A spin-5 Bose gas with collision energies 9, 0, 7, 7, 0, 9: bounds for all particle numbers

N bosons of spin f = 5 share one spatial mode, so each has 11 states. With n_F the number of pairs of total spin F = 0, 2, 4, 6, 8, 10,
H = 9 n₀ + 7 n₄ + 7 n₆ + 9 n₁₀.
Bound the ground-state energy E_N for every N, and the energy per pair e = lim 2E_N/N².

Bounds are rounded outwards (lower ones down, upper ones up), and the certificate's constant and x_F terms down. Gaps and percentages come from the printed numbers.

The energy per pair is linear in the fractions x_F of pairs with each F, and any condensate bounds it from above. In one Zeeman state the x_F are squared Clebsch–Gordan coefficients, and the energies are about 9 for |5⟩, 4.737 for |4⟩, 6.067 for |3⟩, 6.315 for |2⟩, 5.178 for |1⟩ and 5.791 for |0⟩. The lowest has x = (0, 0, 0, 0, 9/19, 10/19). Among all superpositions of two Zeeman states, the following have the two lowest interior minima. The state √p |3⟩ + √(1 − p) |−2⟩ has at most (9799/1615) p² + 6.3147 (1 − p)² + 4.1644 p(1 − p), which is at most 4.135 at p = 0.515. The state √p |5⟩ + √(1 − p) |1⟩ has at most 9 p² + 5.1779 (1 − p)² + (1302/323) p(1 − p), which is at most 4.193 at p = 0.312. Varying all 11 amplitudes gives e ≤ 4.058, with x ≈ (0.00043, 0.17714, 0.00059, 0.29122, 0.30720, 0.22342).

For k = 1, …, 10, the rank-k multipole's square, N + 2 Σ R_k(F) n_F with the 6j symbol R_k(F) = 11{5 5 F; 5 5 k}, isn't negative. So G_k = Σ R_k(F) x_F ≥ −1/(N − 1), which tends to 0. Minimizing over the x_F under such conditions bounds e from below. Start from e ≥ 0 at x₂ = 1, and each time impose the violated one that gains most. Only the closest runners-up are named, and bounds come from the unrounded minima.
1. G₃ = (−2730 x₀ − 1232 x₂ + 805 x₄ + 1036 x₆ − 924 x₈ + 900 x₁₀)/2730 is −0.451 there. Imposing G₃ ≥ 0 gives e ≥ 3.300, at x₆ = 33/70 and x₈ = 37/70. In its place, G₁ (which was −0.90) would give no gain, G₆ (which was −0.38) would give no gain and G₈ (which was −0.45) would give no gain.
2. G₂ = (390 x₀ + 277 x₂ + 60 x₄ − 149 x₆ − 174 x₈ + 225 x₁₀)/390 is −0.416 there. Imposing G₂ ≥ 0 gives e ≥ 3.692, at x₂ ≈ 0.357, x₆ ≈ 0.527 and x₈ ≈ 0.116. In its place, G₁ (which was −0.036) would give 3.380.
3. G₁ = (−30 x₀ − 27 x₂ − 20 x₄ − 9 x₆ + 6 x₈ + 25 x₁₀)/30 is −0.456 there. Imposing G₁ ≥ 0 gives e ≥ 4.039, at x₂ ≈ 0.175, x₆ ≈ 0.294, x₈ ≈ 0.311 and x₁₀ ≈ 0.220. In its place, G₆ (which was −0.15) would give 3.772.
All 10 now hold. As Σ x_F = 1,
9 x₀ + 7 x₄ + 7 x₆ + 9 x₁₀ ≥ 4.0391 + 10.127 G₃ + 1.7121 G₂ + 0.76118 G₁ + 14.1369 x₀ + 0.2187 x₄,
so for every N, 4.0391 N(N − 1) − 12.60028 N ≤ 2E_N ≤ 4.058 N(N − 1). This certificate is rounded.

Unrounded, the best condensate has, for k ≤ 8, G₁ ≈ 0, G₂ ≈ 0.0069, G₃ ≈ 0, G₄ ≈ 0.15, G₅ ≈ 0.057, G₆ ≈ 0.016, G₇ ≈ 0.25, G₈ ≈ 0.038. With its energy rounded up to 4.058, the excess of 0.0189 over 4.0391 comes from the certificate's terms (multiplier times value in the unrounded state), led by 1.7121·0.00691 for G₂ (63%) and 14.1369·0.000428 for x₀ (32%). The other 5% is rounding and smaller terms.

Any q of the bosons have at least the q-particle ground energy, so that energy per pair also bounds e. It can be taken for the plain H, or after subtracting the best multiples of the G_k.
q | levels | e ≥, plain | e ≥, with G_k | gap | time
2 | 6 | 0.000 | 4.039 | 1.5% | 1 ms
3 | 18 | 1.504 | 4.039 | 1.5% | 0.2 s
4 | 55 | 2.122 | 4.039 | 1.5% | 0.3 s
6 | 338 | 2.821 | 4.039 | 1.5% | 2 s
Gaps are shares of 16/3 − 4.058, the gain over the mean pair energy. So 4.039 ≤ e ≤ 4.058. With the energy capped at that upper bound, the linear program proves that the optimal condensate has x₀ ≤ 0.002 and a spin per boson, √(30 G₁), of at most 0.86.

At finite N, the bounds on E_N are:
N | ≥ (same certificate) | ≥ (linear program at this N) | ≤ (diagonalization) | ≤ (condensate)
5 | 8.8 | 10.4 | 25.8 | 40.6
6 | 22.7 | 23.5 | 42.4 | 60.9
8 | 62.6 | 62.6 | 89.7 | 113.7
9 | 88.7 | 88.7 | 118.5 | 146.1
12 | 190.9 | 190.9 | 230.2 | 267.9